The mass polarization in the lowest ²S° level of Si¹¹⁺, from bounds on energies

Si¹¹⁺ has three electrons around a clamped point nucleus of charge Z = 14. In the continuum, H = Σᵢ(pᵢ²/2 − 14/rᵢ) + Σᵢ<ⱼ 1/rᵢⱼ hartree. The sector ²S° has spin 1/2, L = 0 and odd parity, with multiplets at E₁ ≤ E₂ ≤ …. Enclose the mean of A = Σᵢ<ⱼ pᵢ·pⱼ in the exact state at E₁.

Bounds, including those on the percentage change in the shift, are rounded outwards (lower ones down, upper ones up). Widths and that change come from the printed bounds.

Let E(s) be the lowest ²S° level of H + sA. Using the exact state as a trial function for it gives E(s) ≤ E₁ + s⟨A⟩. So an upper bound on E₁ and a lower bound on E(s) confine ⟨A⟩, from below if s > 0 and from above if s < 0. With 300 Gaussians exp(−Σ aᵢⱼ rᵢ·rⱼ) times u·(v × w), with u, v and w linear in the rᵢ, projected on ²S°, E₁ ≤ −55.3508507. That state has ⟨A⟩ = 0.7105, which isn't a bound. A separate calculation gives E₁ ≥ −55.351 and E₂ ≥ −51.476.

With T the kinetic energy, (Σpᵢ)² ≥ 0 gives A ≥ −T, and Σ(pᵢ − pⱼ)² ≥ 0 gives A ≤ 2T. The virial theorem has ⟨T⟩ = −E₁, so for free −55.351 ≤ ⟨A⟩ ≤ 110.702.

Temple's inequality for H + sA needs a lower bound ρ on its second level. The kinetic energy T + sA is at least (1 − s)T for s > 0, and (1 − 2|s|)T for s < 0. By dilation, −51.476 divided by the same factor will do. It sinks to −55.3508507 at s = 0.070 and s = −0.035, which limits the steps. We reoptimize the Gaussians for each s, and use the form of the inequality that weights the residual by inverse kinetic energy, in ball arithmetic. The sixth column is the width of E(s)'s enclosure divided by the size of s.
s | ρ | E(s) ≤ | E(s) ≥ | ⟨A⟩ | width per step | seconds
−0.02 | −53.621 | −55.3724922 | −55.3725469 | ≤ 1.085 | 0.0027 | 26
−0.005 | −51.996 | −55.3548652 | −55.3548791 | ≤ 0.8057 | 0.0028 | 23
−0.002 | −51.683 | −55.3523455 | −55.3523582 | ≤ 0.7538 | 0.0064 | 24
−0.0005 | −51.528 | −55.3512106 | −55.3512224 | ≤ 0.7434 | 0.024 | 26
0.0005 | −51.502 | −55.3505001 | −55.3505122 | ≥ 0.6770 | 0.024 | 26
0.002 | −51.580 | −55.3495035 | −55.3495160 | ≥ 0.6673 | 0.0063 | 24
0.005 | −51.735 | −55.3477587 | −55.3477720 | ≥ 0.6157 | 0.0027 | 23
0.02 | −52.527 | −55.3439746 | −55.3440006 | ≥ 0.342 | 0.0013 | 23

The best steps are 0.0005 and −0.0005, so 0.6770 ≤ ⟨A⟩ ≤ 0.7434, a width of 0.12% of the kinetic energy. At s = 0 the same inequality gives E₁ ≥ −55.3508636, a width of only 1.3×10⁻⁵. The upper bounds at s = 0 and ±0.02 bend as −18s², so a step costs about 18|s| + 1.3×10⁻⁵/|s|. That is least at |s| = 8.5×10⁻⁴, where the two sides add up to 0.061, against the actual 0.066.

To first order a nucleus of mass M shifts the level by ⟨(Σpᵢ)²⟩/2M = (−E₁ + ⟨A⟩)/M. With −55.3508636 ≤ E₁ ≤ −55.3508507, the numerator lies in [56.027, 56.095]. In this level, 2p²3p at large Z, the momenta are proved to be parallel on average, which adds 1.22 to 1.35% to the shift that reduced masses alone would give.